Testing a local energy with a kink for a quartic-plus-sextic potential on the line

(a) A particle on the line has H = −d²/dx² + V with V = 4x⁶ − 2x⁴ (ħ²/2m = 1). E₀ is its lowest energy. It is claimed that ξ = exp(|x|/4 − 3x²/5 − |x|³/5) has Hξ/ξ ≥ C = 91/80 for x ≠ 0, and hence that E₀ ≥ C. Check the argument and its conclusion.
(b) As in (a), with ξ = exp(3|x|/2 − 15x²/8 + 7|x|³/24) and C = 3/2.

Bounds are rounded outwards (lower ones down, upper ones up). Gaps and percentages come from the rounded numbers as printed.

(a) The ground state has no node, so work among even states. By symmetry all formulas are written for x > 0.

With W = −ξ′/ξ = 3x²/5 + 6x/5 − 1/4 and U = V + W′ − W²,
  W′ = 6x/5 + 6/5 and W² = 9x⁴/25 + 36x³/25 + 57x²/50 − 3x/5 + 1/16
  U = 4x⁶ − 59x⁴/25 − 36x³/25 − 57x²/50 + 9x/5 + 91/80
  U − 91/80 = 4x⁶ − 59x⁴/25 − 36x³/25 − 57x²/50 + 9x/5 = x(x − 4/5)²(4x³ + 32x²/5 + 21x/4 + 45/16) + 7x⁴/100 + 103x³/2000 ≥ 0
so the premise is right. But W jumps from 1/4 to −1/4 at the origin, which adds −(1/2)δ(x) to U. The argument proves only H + (1/2)δ(x) ≥ 91/80.

For real W(x), integrating ‖ψ′ + Wψ‖² by parts gives H = A†A + U, with A = d/dx + W and U = V + W′ − W² (W(0) = 0 leaves no boundary term). As A†A ≥ 0, E₀ ≥ inf U, and a number lies under U if the difference can be written with no negative term. With W = bx³ + ax, U = (4 − b²)x⁶ − (2ab + 2)x⁴ + (3b − a²)x² + a, and inf U is largest near a = 1.19 and b = 1.03. For W = 7x³/6 + 7x/6,
  W′ = 7x²/2 + 7/6 and W² = 49x⁶/36 + 49x⁴/18 + 49x²/36
  U = 95x⁶/36 − 85x⁴/18 + 77x²/36 + 7/6
  U − 7/6 = 95x⁶/36 − 85x⁴/18 + 77x²/36 = (95/36)x²(x² − 17/19)² + x²/38 ≥ 0
so E₀ ≥ 7/6 > 1.166. That exceeds C, so the conclusion happens to be true.

Upper bound. The mean energy of any trial state is at least E₀. The state ψ = e^(−ax²/2) has ⟨xⁿ⁺²⟩/⟨xⁿ⟩ = (n + 1)/(2a), and kinetic energy a/2. So ⟨H⟩ = a/2 + 15/(2a³) − 3/(2a²), which has a minimum near a = 2.36, and a = 5/2 gives E₀ ≤ 5/4 + 12/25 − 6/25 = 149/100 = 1.49.

A more flexible state does better. Take ψ = (1 + 3x²/2)φ with φ = e^(−15x²/8), so that ψ′/φ = −45x³/8 − 3x/4. Averaging over the normalized φ², ⟨xⁿ⁺²⟩/⟨xⁿ⟩ = 2(n + 1)/15, so ⟨x²⟩ = 2/15, ⟨x⁴⟩ = 4/75, ⟨x⁶⟩ = 8/225, ⟨x⁸⟩ = 112/3375 and ⟨x¹⁰⟩ = 224/5625. Then
  norm = ⟨9x⁴/4 + 3x² + 1⟩ = 3/25 + 2/5 + 1 = 38/25
  kinetic = ⟨2025x⁶/64 + 135x⁴/16 + 9x²/16⟩ = 9/8 + 9/20 + 3/40 = 33/20
  potential = ⟨9x¹⁰ + 15x⁸/2 − 2x⁶ − 2x⁴⟩ = 224/625 + 56/225 − 16/225 − 8/75 = 2416/5625
and E₀ ≤ (33/20 + 2416/5625)/(38/25) = 46789/34200 < 1.369.

So 1.166 ≤ E₀ ≤ 1.369, a gap of 14% of the zero-point energy (1.42). Numerically (uncertified) E₀ ≈ 1.3440. On the same scale the lower bound misses it by 13%, and the upper bounds 1.490 and 1.369 by 10% and 1.8%. C = 1.1375 lies below the numerical E₀ by 15% of that scale.

(b) With W = −ξ′/ξ = −7x²/8 + 15x/4 − 3/2 and U = V + W′ − W²,
  W′ = 15/4 − 7x/4 and W² = 49x⁴/64 − 105x³/16 + 267x²/16 − 45x/4 + 9/4
  U = 4x⁶ − 177x⁴/64 + 105x³/16 − 267x²/16 + 19x/2 + 3/2
  U − 3/2 = x(x − 7/8)²(4x³ + 7x² + 411x/64 + 608/49) + 417x³/12544 + 3155x²/28672 ≥ 0
so the premise is right. But W jumps from 3/2 to −3/2 at the origin, which adds −3δ(x) to U. The argument proves only H + 3δ(x) ≥ 3/2.

The state ψ = e^(−ax²/2) has ⟨xⁿ⁺²⟩/⟨xⁿ⟩ = (n + 1)/(2a), and kinetic energy a/2. So ⟨H⟩ = a/2 + 15/(2a³) − 3/(2a²), which has a minimum near a = 2.36, and a = 5/2 gives E₀ ≤ 5/4 + 12/25 − 6/25 = 149/100 = 1.49. That is less than C, so the conclusion is false.

A valid lower bound. With W = kx³ + bx² + ax, U = (4 − k²)x⁶ − 2bkx⁵ − (2ak + b² + 2)x⁴ − 2abx³ + (3k − a²)x² + 2bx + a, and inf U is largest near a = 1.46, b = −0.755 and k = 1.67. For W = 13x³/8 − 13x²/16 + 3x/2,
  W′ = 39x²/8 − 13x/8 + 3/2 and W² = 169x⁶/64 − 169x⁵/64 + 1417x⁴/256 − 39x³/16 + 9x²/4
  U = 87x⁶/64 + 169x⁵/64 − 1929x⁴/256 + 39x³/16 + 21x²/8 − 13x/8 + 3/2
  U − 5/4 = (x − 5/6)²[(x − 1/3)²(87x²/64 + 93x/16 + 81/25) + 291x²/1600 + 229x/6000] + 419x³/144000 + 1277x²/86400 ≥ 0
so E₀ ≥ 5/4 = 1.25.

So 1.250 ≤ E₀ ≤ 1.490, a gap of 17% of the zero-point energy (1.42). Numerically (uncertified) E₀ ≈ 1.3440. On the same scale the lower bound misses it by 6.6%, and the upper by 10%. C = 1.5 lies above the numerical E₀ by 11% of that scale.